Delsarte–Yudin and Cohn–Woo three-point bounds for 35 axes on ℝP⁷ with the Yukawa repulsion exp(−1.5r)/r

N = 35 undirected axes in ℝ⁸ act as classical particles. Two at an angle θ have the distance r = sin θ. The energy E sums exp(−1.5r)/r over all 595 pairs, and E₀ is its minimum.

Bounds are rounded outwards (lower ones down, upper ones up). The percentages that pairs and triples leave or close come from the printed bounds.

Write exp(−1.5r)/r as f(t), with t = cos²θ. The zonal polynomials of ℝP⁷ are P₁ = (8t − 1)/7, P₂ = (40t² − 20t + 1)/21, P₃ = (896t³ − 840t² + 180t − 5)/231, P₄ = (3840t⁴ − 5376t³ + 2240t² − 280t + 5)/429, … By the addition theorem, each structure factor S_k = 1 + (2/35) Σ_pairs P_k(t) is a sum of squares. For h = Σ c_k P_k,
E = 612.5 c₀ − 17.5 h(1) + Σ_pairs (f − h) + 17.5 Σ_(k≥1) c_k S_k,
so E₀ ≥ 612.5 c₀ − 17.5 h(1) if h ≤ f and c₁, c₂, … ≥ 0.

Where should h touch f? The uniform moments are ⟨t^j⟩ = 1/8, 3/80, … If S₁ to S_m vanished, a particle's 34 partners would have Σ t^j = 35⟨t^j⟩ − 1 = 27/8, 5/16, … up to j = m. Rule m, the Gauss or Radau quadrature for these sums, puts w partners at each root t of a polynomial. As f's derivatives are nonnegative, its Hermite interpolant there is an h ≤ f. Each has c_k ≥ 0, and proves E₀ ≥ 17.5 Σ w f. The last column is the rule's own 1 + Σ w P_(m+1)(t), which no real configuration can make negative. All entries are calculated from the unrounded t and w.
m | polynomial | t (w) | f(t) | lower bound | S_(m+1)
1 | 272t − 27 | 0.099 (34) | 0.2538 | 150.992 | 0.043
At m = 2 the rule needs w = −2.5 at t = 0. Rule 1 has S₃ = 1.8, S₄ = 0.56, S₅ = 1.2, S₆ = 1.0, S₇ = 0.92, and nothing negative up to k = 12, so by duality those degrees add nothing.

The tangent at t = 0.1 is, to 6 decimals,
h = 0.254019 + 0.341942(t − 0.1)
= 0.219825 + 0.341942t
= 0.262568 + 0.299199 P₁.
Here f − h = (t − 0.1)² f⁽²⁾(ξ)/2 ≥ 0, h(1) = 0.561767 and E₀ ≥ 150.99.

Rule 1 needs equiangular axes with Σ_z (x·z)(z·y) = (35/8) x·y. Among the 33 triangles on a pair, positive minus negative products of cosines would number (19/8)/√t = 7.5382, so 20.2691 would be positive, which isn't an integer. About one particle, each of its partners would see others at azimuthal cosines 0.24 (×20.269), −0.46 (×12.731), so (from the unrounded values) their structure factors on S⁶ would start 0, 0, 0.06, 0.04, 2.15, 1.66.

For three distinct particles x, y, z let u = x·y, v = x·z, p = y·z − uv and q = (1 − u²)(1 − v²). The zonal polynomials of the azimuths about x become Q₀ = 1, Q₁ = p, Q₂ = (7p² − q)/6, Q₃ = (3p³ − pq)/2, Q₄ = (33p⁴ − 18p²q + q²)/16, Q₅ = (143p⁵ − 110p³q + 15pq²)/48, … Averaged over triples, for i, j of the parity of k, M_k[i, j] = 33⟨u^i v^j Q_k⟩ + ⟨u^(i+j) (1 − u²)^k⟩ is positive semidefinite, by the same addition theorem, and the Gram determinant requires q ≥ p². A semidefinite program adds this up to total degree D, and interval arithmetic verifies its bound (D = 20 lost precision and is left out).
D | moments | nearest shells t (w) with w > 0.06, uncertified | lower bound | seconds
8 | 14 | 0.1 (34) | no gain | 0.1
12 | 33 | 0.1 (34) | no gain | 0.5
16 | 63 | 0.1 (34) | no gain | 1.5

The best of 1000 numerical descents has, numerically, 2 kinds of site (21 + 14). Its pairs lie at t = 0.060 (×42), 0.073 (×105), 0.090 (×210), 0.108 (×84), 0.133 (×105), 0.142 (×42), 0.144 (×7), where f = 0.2407, 0.2450, 0.2506, 0.2569, 0.2658, 0.2690, 0.2698 (at the unrounded t). Its verified energy gives 150.992 ≤ E₀ ≤ 151.144. Random positions average 164.59, so the correlation energy (the amount that the upper bound saves) is 13.45. Pairs alone leave 1.1% of the correlation energy. Triples close 0% of that at D = 8, 0% at D = 12 and 0% at D = 16, leaving 1.1%.